19 free fermions in a floor plan of four rectangles

· A ·
B C D

The lettered columns are 1, 3 and 3 wide, and the rows, from the top, 2 and 2 high. Spinless fermions fill the lowest 19 levels λₙ of the continuum −∇² in their union, which has hard walls. Bound each level and the total energy. What would spin change?

Bounds are rounded outwards (lower ones down, upper ones up). Gaps and percentages come from the printed bounds.

With area 20, the Li–Yau bound on the sum is 2π×19²/20 ≥ 113.4. Cutting the region into rectangles, and freeing each side that isn't entirely wall, lowers every level. A rectangle's levels are π² times the sum of (half-waves/length)² along x and y:

piece | size | hard on | levels/π²
A | 3×2 | left, right, top | (1/3)² + (1/4)² = 25/144; (2/3)² + (1/4)² = 73/144; (1/3)² + (3/4)² = 97/144; (2/3)² + (3/4)² = 145/144; 1 + (1/4)² = 17/16; too high: 1 + (3/4)² = 25/16
BC | 4×2 | left, bottom | (1/8)² + (1/4)² = 5/64; (3/8)² + (1/4)² = 13/64; (5/8)² + (1/4)² = 29/64; (1/8)² + (3/4)² = 37/64; (3/8)² + (3/4)² = 45/64; (7/8)² + (1/4)² = 53/64; (5/8)² + (3/4)² = 61/64; (7/8)² + (3/4)² = 85/64; (9/8)² + (1/4)² = 85/64; too high: (1/8)² + (5/4)² = 101/64
D | 3×2 | right, bottom, top | (1/6)² + (1/2)² = 5/18; (1/2)² + (1/2)² = 1/2; (5/6)² + (1/2)² = 17/18; (1/6)² + 1 = 37/36; (1/2)² + 1 = 5/4; too high: (7/6)² + (1/2)² = 29/18

Hard partitions raise every level:

piece | size | levels/π²
A | 3×2 | (1/3)² + (1/2)² = 13/36; (2/3)² + (1/2)² = 25/36; (1/3)² + 1 = 10/9; 1 + (1/2)² = 5/4; (2/3)² + 1 = 13/9; too high: 1 + 1 = 2
BCD | 7×2 | (1/7)² + (1/2)² = 53/196; (2/7)² + (1/2)² = 65/196; (3/7)² + (1/2)² = 85/196; (4/7)² + (1/2)² = 113/196; (5/7)² + (1/2)² = 149/196; (6/7)² + (1/2)² = 193/196; (1/7)² + 1 = 50/49; (2/7)² + 1 = 53/49; (3/7)² + 1 = 58/49; 1 + (1/2)² = 5/4; (4/7)² + 1 = 65/49; (5/7)² + 1 = 74/49; (8/7)² + (1/2)² = 305/196; (6/7)² + 1 = 85/49; too high: (9/7)² + (1/2)² = 373/196

Crouzeix–Raviart levels μₙ on triangles of diameter at most h give 1/λₙ ≤ 1/μₙ + (0.1893h)² (Liu). This proves λ₂₂ ≥ 17.8, which lets the Lehmann–Goerisch method turn 21 piecewise polynomial Ritz functions into lower bounds. Level by level, there are four lower bounds and two upper ones:

n | ≥ cut | ≥ enclosing 7×4 box | ≥ Liu | ≥ Lehmann | ≤ Ritz | ≤ partitioned
1 | 0.77 | 0.81 | 1.44 | 1.45550 | 1.45551 | 2.67
2 | 1.71 | 1.42 | 2.84 | 2.86035 | 2.86037 | 3.28
3 | 2.00 | 2.42 | 3.24 | 3.26082 | 3.26083 | 3.57
4 | 2.74 | 2.66 | 3.82 | 3.84754 | 3.84755 | 4.29
5 | 4.47 | 3.27 | 5.35 | 5.38642 | 5.38643 | 5.70
6 | 4.93 | 3.83 | 5.72 | 5.76170 | 5.76171 | 6.86
7 | 5.00 | 4.28 | 6.50 | 6.55329 | 6.55331 | 7.51
8 | 5.70 | 5.65 | 7.25 | 7.31418 | 7.31420 | 9.72
9 | 6.64 | 5.69 | 8.75 | 8.83889 | 8.83892 | 10.08
10 | 6.93 | 5.75 | 9.51 | 9.62618 | 9.62623 | 10.68
11 | 8.17 | 6.35 | 10.07 | 10.19046 | 10.19052 | 10.97
12 | 9.32 | 7.36 | 10.73 | 10.84405 | 10.84410 | 11.69
13 | 9.40 | 7.50 | 10.83 | 10.94969 | 10.94974 | 12.34
14 | 9.93 | 7.86 | 12.19 | 12.33696 | 12.33703 | 12.34
15 | 10.14 | 8.77 | 12.27 | 12.42513 | 12.42524 | 13.10
16 | 10.48 | 9.71 | 12.57 | 12.72893 | 12.72912 | 14.26
17 | 12.33 | 10.07 | 14.21 | 14.40671 | 14.40683 | 14.91
18 | 13.10 | 10.48 | 14.85 | 15.08163 | 15.08201 | 15.36
19 | 13.10 | 10.58 | 15.46 | 15.69806 | 15.69918 | 17.13

Below, bracketing sums the cut and partitioned columns, and the finer Liu row and the last row sum theirs. The other rows are separate runs. Rows with a polynomial degree use Lehmann–Goerisch and Ritz, on meshes that are plain or graded towards the re-entrant corners. Liu's totals are compared with the last upper bound.

method | size | total ≥ | total ≤ | gap/upper | time
bracketing | 3 and 2 pieces | 136 | 187 | 27% | –
Liu, h = 0.56 | 442 edges | 144.8 | – | 15% | 60 ms
Liu, h = 0.14 | 7384 edges | 167.6 | – | 1.2% | 1.3 s
degree 2 | 131 functions | no bound, as Ritz value 21 is 18.95 | 178.2 | – | 10 ms
degree 3 | 313 functions | 166.8 | 170.2 | 2.0% | 30 ms
degree 3, graded | 517 functions | 167.9 | 170.0 | 1.2% | 40 ms
degree 5, graded | 2071 functions | 169.5664 | 169.5689 | 0.0015% | 0.2 s

With spin ½, the 19 particles can share orbitals.

up, down | lower | upper | share of the polarized energy
18, 1 | 155.32 | 155.33 | 92%
17, 2 | 143.10 | 143.11 | 84%
16, 3 | 131.95 | 131.96 | 78%
15, 4 | 123.07 | 123.08 | 73%
14, 5 | 116.03 | 116.04 | 68%
13, 6 | 109.46 | 109.47 | 65%
12, 7 | 105.06 | 105.07 | 62%
11, 8 | 101.53 | 101.54 | 60%
10, 9 | 100.18 | 100.19 | 59%